Anticommutation bounds for the Γ model on a 16-site fragment of the honeycomb lattice

With Pauli matrices X, Y, Z on 16 sites, H is the sum of
−YᵢZⱼ − ZᵢYⱼ on i–j = 3–6, 8–9, 10–11, 12–15, 14–16
−XᵢZⱼ − ZᵢXⱼ on i–j = 3–4, 5–6, 7–9, 8–11, 14–15
−XᵢYⱼ − YᵢXⱼ on i–j = 1–3, 2–5, 4–7, 6–8, 9–12, 10–13, 11–14
Bound its lowest eigenvalue E₀.

Bounds, including those on the stars' eigenvalues, are rounded outwards (lower ones down, upper ones up). Percentages come from the printed bounds.

The 34 terms alone give E₀ ≥ −34×1 = −34. If strings P anticommute in pairs, (Σ cP)² = Σ c². Split H into such groups, and add up their minima:
  −Y₃Z₆ − Z₃X₄ − Y₁X₃ ≥ −√3
  −Z₃Y₆ − X₃Z₄ − X₁Y₃ ≥ −√3
  −Y₈Z₉ − Z₈X₁₁ − Y₆X₈ ≥ −√3
  −Z₈Y₉ − X₈Z₁₁ − X₆Y₈ ≥ −√3
  −Y₁₀Z₁₁ − X₁₀Y₁₃ ≥ −√2
  −Z₁₀Y₁₁ − Y₁₀X₁₃ ≥ −√2
  −Y₁₂Z₁₅ − Y₉X₁₂ ≥ −√2
  −Z₁₂Y₁₅ − X₉Y₁₂ ≥ −√2
  −Y₁₄Z₁₆ − Z₁₄X₁₅ − Y₁₁X₁₄ ≥ −√3
  −Z₁₄Y₁₆ − X₁₄Z₁₅ − X₁₁Y₁₄ ≥ −√3
  −X₅Z₆ − X₂Y₅ ≥ −√2
  −Z₅X₆ − Y₂X₅ ≥ −√2
  −X₇Z₉ − X₄Y₇ ≥ −√2
  −Z₇X₉ − Y₄X₇ ≥ −√2
So E₀ ≥ −6×√3 − 8×√2 ≥ −21.707.

Or split H into stars, each with half of each of one site's bonds. Their lowest eigenvalues are at least −1 for {1,2,13,16}, −1.708 for {3,6,8,9,11,14} and −1.367 for {4,5,7,10,12,15}, so E₀ ≥ −22.45.

From above, take a stabilizer state with Z₁₄Y₁₆ = X₈Z₁₁ = Z₁₄X₁₅ = X₁Y₃ = Y₁X₃ = X₂Y₅ = Y₂X₅ = X₄Y₇ = Y₄X₇ = Y₆X₈ = X₉Y₁₂ = Y₉X₁₂ = X₁₀Y₁₃ = Y₁₀X₁₃ = +1. The other 20 terms average 0, as each anticommutes with one of these (Y₃Z₆ with Y₁X₃, Z₃Y₆ with X₁Y₃, Y₈Z₉ with X₈Z₁₁, Z₈Y₉ with X₈Z₁₁, Y₁₀Z₁₁ with X₁₀Y₁₃, Z₁₀Y₁₁ with X₈Z₁₁, Y₁₂Z₁₅ with Z₁₄X₁₅, Z₁₂Y₁₅ with Z₁₄X₁₅, …). So E₀ ≤ −14×1 = −14.

A Lanczos vector on 65,536 states certifies E₀ ≤ −19.16409. Relative to that upper bound, the groups are 13% off, the stars 17% and the stabilizer state 27%. A moment bound minimizes ⟨H⟩ requiring only ⟨O†O⟩ ≥ 0, for O in the span of 1 and:
  the 48 single Paulis (1080 moments after symmetry, 0.5 s): no gain over −34
  the 34 terms, knowing only which anticommute (Lovász): E₀ ≥ −21.580, 13% off
  the terms, with their true products (523 moments, 0.2 s): E₀ ≥ −21.580, 13% off

Uncertified means of each type of term:
term | Lovász | last relaxation | a ground state
YZ | 0.619 | 0.619 | 0.582
ZY | 0.619 | 0.619 | 0.517
XZ | 0.600 | 0.600 | 0.468
ZX | 0.600 | 0.600 | 0.426
XY | 0.671 | 0.671 | 0.649
YX | 0.671 | 0.671 | 0.666